Closed walks for free fermions on an infinite decorated chain of four sites per cell

Each site has one fermion mode, and the number of particles is free. H is the sum of h over all shifts of the site numbers by multiples of 4. Enclose the ground-state energy per cell, e₀, for
  (a) h = (−c₁†c₂ + c₂†c₄ − c₂†c₆ + c₃†c₄ + c₃†c₇ − c₄†c₈ + h.c.)
  (b) h = (−3c₁†c₂ − c₂†c₄ − c₂†c₆ − 3c₃†c₄ − c₃†c₇ − c₄†c₈ + h.c.) + c₁†c₁ + c₂†c₂ − c₃†c₃ − c₄†c₄
  (c) h = (c₁†c₂ − c₂†c₄ + c₂†c₆ − c₃†c₄ − c₃†c₇ − c₄†c₈ + h.c.)

Bounds, including intermediate ones, are rounded outwards (lower ones down, upper ones up). Percentages come from the rounded numbers as printed.

(a) Let T be the one-particle matrix, with traces per cell. Filling its negative levels gives e₀ = (tr T − S)/2, with S = tr |T|. S is bounded through the traces of powers of T, which are sums over closed walks. Here tr T = 0. Applied to each site's unit vector, T, T² and T³ give the nonzero amplitudes (with × marking repeats)
  site 1: {−1}, {−1, 1 ×3}, {−4, −1 ×5, 2 ×2}
  site 2: {−1 ×3, 1}, {−2 ×2, 1 ×5, 4}, {−8 ×2, −4, −1 ×6, 3 ×2, 9}
  site 3: {1 ×3}, {1 ×3, 3}, {−1 ×3, 1 ×4, 4 ×3}
  site 4: {−1 ×2, 1 ×2}, {−2 ×2, −1, 1 ×2, 4}, {−7 ×2, −1 ×2, 1 ×2, 2 ×2, 3 ×2, 4, 9}
Their squared norms add up to tr T² = 1 + 4 + 3 + 4 = 12, tr T⁴ = 4 + 29 + 12 + 27 = 72 and tr T⁶ = 29 + 249 + 55 + 225 = 558. By Hölder's inequality, √((tr T²)³/tr T⁴) ≤ S ≤ √(n tr T²) for n sites. That is √(12³/72) ≤ S ≤ √(4·12), or 4.8989 ≤ S ≤ 6.9283.

By the rows' sums of absolute values, every level has a size x between 0 and 4. Sum over the levels a polynomial that is nonnegative there, and whose only odd power is x:
  (2x − 3)²(4 − x)(x + 7) = −4x⁴ + 139x² − 363x + 252, so S ≤ (−4·72 + 139·12 + 252·4)/363 = 796/121 ≤ 6.5786
  (x² − 4x + 3)²(x² + 8x + 19) = x⁶ − 23x⁴ + 235x² − 384x + 171, so S ≤ (558 − 23·72 + 235·12 + 171·4)/384 = 401/64 ≤ 6.2657
  x(x − 2)²(4 − x)(x² + 8x + 18) = −x⁶ + 26x⁴ − 232x² + 288x, so S ≥ (558 − 26·72 + 232·12)/288 = 245/48 ≥ 5.1041
Finally, e₀ = −S/2.

Hence −3.1329 ≤ e₀ ≤ −2.5520, a gap of 23% of the upper bound's depth below the spectrum's mean (at 0). A grid of wavevectors gives −3.024 (uncertified).

(b) Here tr T = 0. Applied to each site's unit vector, T, T² and T³ give the nonzero amplitudes
  site 1: {−3, 1}, {−6, 3 ×3, 10}, {−45, −9 ×3, −6 ×2, −3 ×2, 3, 9 ×2, 28}
  site 2: {−3, −1 ×3, 1}, {−6, −2 ×2, 1 ×2, 2 ×2, 3 ×3, 13}, {−45, −27 ×2, −26, −9 ×2, −3 ×5, −1 ×2, 3 ×2, 9 ×2, 35}
  site 3: {−3, −1 ×3}, {1 ×2, 2 ×2, 3, 6 ×3, 12}, {−57, −34, −33 ×2, −18 ×2, −9 ×5, −3 ×3, −1 ×2}
  site 4: {−3, −1 ×4}, {1 ×2, 2 ×4, 3, 6 ×3, 13}, {−57, −36 ×2, −35, −26, −18 ×2, −9 ×2, −6 ×2, −3 ×4, −1 ×2, 3}
So tr T² = 10 + 13 + 12 + 13 = 48, tr T⁴ = 163 + 250 + 271 + 304 = 988 and tr T⁶ = 3313 + 5773 + 7665 + 8671 = 25422. By Hölder's inequality, √(48³/988) ≤ S ≤ √(4·48), or 10.5799 ≤ S ≤ 13.8565.

Now x ≤ 7:
  (x − 3)²(7 − x)(x + 13) = −x⁴ + 118x² − 600x + 819, so S ≤ (−988 + 118·48 + 819·4)/600 = 994/75 ≤ 13.2534
  (x² − 8x + 14)²(x² + 16x + 78) = x⁶ − 86x⁴ + 3788x² − 14336x + 15288, so S ≤ (25422 − 86·988 + 3788·48 + 15288·4)/14336 ≤ 12.7951
Finally, e₀ = −S/2.

Hence −6.3976 ≤ e₀ ≤ −5.2899, a gap of 21% of the upper bound's depth below the spectrum's mean (at 0). A grid of wavevectors gives −6.178.

(c) Here tr T = 0. Applied to each site's unit vector, T, T² and T³ give the nonzero amplitudes
  site 1: {1}, {−1, 1 ×3}, {1 ×5, 4}
  site 2: {−1, 1 ×3}, {1 ×5, 4}, {−5, −1 ×4, 1 ×4, 4, 6 ×2}
  site 3: {−1 ×3}, {1 ×3, 2 ×2, 3}, {−8, −6 ×2, −3 ×2, −1 ×4, 1}
  site 4: {−1 ×4}, {−1, 1 ×2, 2 ×2, 4}, {−8, −7 ×2, −5, −3 ×2, −1 ×4}
So tr T² = 1 + 4 + 3 + 4 = 12, tr T⁴ = 4 + 21 + 20 + 27 = 72 and tr T⁶ = 21 + 121 + 159 + 209 = 510. By Hölder's inequality, √(12³/72) ≤ S ≤ √(4·12), or 4.8989 ≤ S ≤ 6.9283.

Now x ≤ 4:
  (2x − 3)²(4 − x)(x + 7) = −4x⁴ + 139x² − 363x + 252, so S ≤ (−4·72 + 139·12 + 252·4)/363 = 796/121 ≤ 6.5786
  (2x² − 7x + 5)²(4x² + 28x + 59) = 16x⁶ − 272x⁴ + 2211x² − 3430x + 1475, so S ≤ (16·510 − 272·72 + 2211·12 + 1475·4)/3430 ≤ 6.1248
  x(2x − 5)²(4 − x)(36x² + 324x + 845) = −144x⁶ + 4504x⁴ − 56325x² + 84500x, so S ≥ (144·510 − 4504·72 + 56325·12)/84500 ≥ 5.0302
Finally, e₀ = −S/2.

Hence −3.0624 ≤ e₀ ≤ −2.5151, a gap of 22% of the upper bound's depth below the spectrum's mean (at 0). A grid of wavevectors gives −2.886.